Bosons with density-assisted hopping on the square bilayer at filling 1

Each site of the infinite square bilayer (one layer directly above the other) holds any number of bosons, n = b†b. A site has 4 in-plane bonds and 1 interlayer bond.
H = −Σ_in-plane K_ij − 2 Σ_interlayer K_ij + Σ u_i, with K_ij = b_i†b_j + (1/3)b_i†(n_i + n_j)b_j + h.c. and u = 20n(n − 1).
Bound e, the lowest energy per site at mean density ⟨n⟩ = 1.

Bounds and percentage ranges are rounded outwards (lower ends down, upper ends up). Gaps and other percentages come from the printed numbers.

Anderson's bound writes H as a sum of overlapping cluster Hamiltonians h, each at least its lowest level. A chemical potential handles the density: replacing u by v = u − 0.4n shifts e by −0.4. Each h conserves N = Σ n, so small N can be diagonalized (levels at or near the minimum are rounded down, to certified floors). For the tail of large N, h is bounded by a sum of one-site floors, since K_ij ≤ κ_i + κ_j with κ = (2/3)n + (2/3)n².
An in-plane bond has h = −K₁₂ + (1/6)(v₁ + v₂). On |1, 1⟩, |2, 0⟩ (symmetrized) it is [−2/15, −8/3; −8/3, 98/15]. For N = 0…2 the lowest levels are 0, −1.067, −1.0688. For whole n the floor is (8/3)n² − (61/15)n ≥ 3n − 4.4 on each end, so h ≥ 3N − 8.8, which is at least 0.2 from N = 3 on.
An interlayer bond has 2 times the h of an in-plane bond.
So e ≥ 0.4 + 2 × (−1.0688) + 1/2 × (−2.1376) ≥ −2.807.

For the star of bonds around a site, let h be 0.67u − 9.58n at the centre, plus the mean of 0.2u − 0.6n − 2K over its 4 in-plane neighbours, plus 0.13u − 1.12n − K for its interlayer neighbour. For N = 0…9 the lowest levels are 0, −9.799, −11.312, −11.861, −12.265, −12.513, −12.5528, −11.765, −10.629, −9.187, and none is below −7.419 from there to N = 12. For whole n the floor is 11.4n² − 24.98n ≥ 2n − 15.58 on the centre, (2/3)n² − (89/60)n ≥ 2n − 4.45 on each of 4 tips and (29/15)n² − (329/75)n ≥ 2n − 5.04 on one tip, so h ≥ 2N − 38.42, which is at least −12.42 from N = 13 on. The stars add up to H with u replaced by u − 11.3n, so e ≥ 11.3 − 12.5528 ≥ −1.253.

Trial states bound e from above. The best Gutzwiller product of one-site states that was found has probabilities P(0), P(1), … ≈ 0.056, 0.888, 0.055, 0.001, <0.001, … with |⟨b⟩| = 0.55. From its unrounded amplitudes, on-site energy 2.274 and hopping −2.517 give e ≤ −0.243. Products of clusters of 2 sites, holding all the interlayer bonds, give −0.452. Those of 4 sites, holding 1/4 of the in-plane bonds and all the interlayer bonds, give −0.518. A pair gas starts from n = 1 everywhere, with energy 0. Exciting a bond to (|2, 0⟩ + |0, 2⟩)/√2 costs Δ = 40, with matrix element τ = 8/3 and 16/3 on in-plane and interlayer bonds. Let ψ be the square root of a distribution that excites disjoint bonds with weight y² each, y = 0.063 and 0.13. As ψ ≥ 0 and no off-diagonal element of H is positive, other hops can be dropped, and a bond that is excited with probability w adds at most w(Δ − 2τ/y). The monomer–dimer recursion gives w ≥ 0.0037400 and 0.016125. With 2 and 1/2 bonds per site that adds at most −0.6730, so e ≤ −0.673.

In the table, a cluster's bonds first have equal weights within a class, each with its share of its ends. Then each u, n and bond gets its own weight. The chemical potential is optimized for every entry. Sectors up to the listed N are certified one by one, on symmetric states, which hold the lowest level by Perron–Frobenius. Gaps from the reweighted bounds to −0.673 are relative to T = 1.29, the size of the retained hopping energy in the pair gas.
clusters | sites | N ≤ | states in the largest sector | e ≥ (equal) | e ≥ (reweighted) | gap | seconds
bonds | 2, 2 | 24 | 13 | −2.807 | −2.807 | 165% | 0.2
4-rings | 4, 4 | 8 | 45 | −1.792 | −1.773 | 85% | 0.1
stars | 6 | 13 | 797 | −1.367 | −1.253 | 45% | 0.8

Once averaged over the lattice's symmetries, a state has the same ⟨n⟩, ⟨u⟩ and ⟨K⟩ throughout each class, and reweighting exploits that. The optimum of the equally weighted stars has these uncertified averages:
part | averages | its best share of the class's u or K
α: 1 site of degree 5 | ⟨n⟩ = 1.00, ⟨u⟩ = 2.35 | 0.67
β: 4 sites of degree 1 | ⟨n⟩ = 1.00, ⟨u⟩ = 1.08 | 0.20
γ: 1 site of degree 1 | ⟨n⟩ = 1.01, ⟨u⟩ = 1.72 | 0.13
4 in-plane bonds α–β | ⟨K⟩ = 0.96 | 1.00
1 interlayer bond α–γ | ⟨K⟩ = 1.26 | 1.00
After reweighting, ⟨u⟩ = 1.99 on sites, ⟨K⟩ = 1.02 on in-plane bonds and ⟨K⟩ = 1.20 on interlayer bonds. Leaving the weights of n or of u unoptimized gives −1.298 or −1.367. With all weights free, also making equivalent sites agree on every P(n) up to n = 4 adds nothing visible. At the reweighted optimum (−1.253) the 6-site cluster has N = 6. Thus −1.253 ≤ e ≤ −0.673, and the Gutzwiller bound is too high by 33% to 79% of T.

With the hopping scaled by s, using reweighted stars:
s | e ≥ | Gutzwiller e ≤ | its largest |⟨b⟩|
1/4 | −0.051 | 0.000 | 0
1/2 | −0.231 | 0.000 | 0
3/4 | −0.605 | 0.000 | 0
5/4 | −2.230 | −1.150 | 0.73
As e is concave in s, the true hopping energy at s = 1 is at least (−2.23 + 0.673)/0.25 = −6.228 and at most (−0.673 + 0.231)/0.5 = −0.884.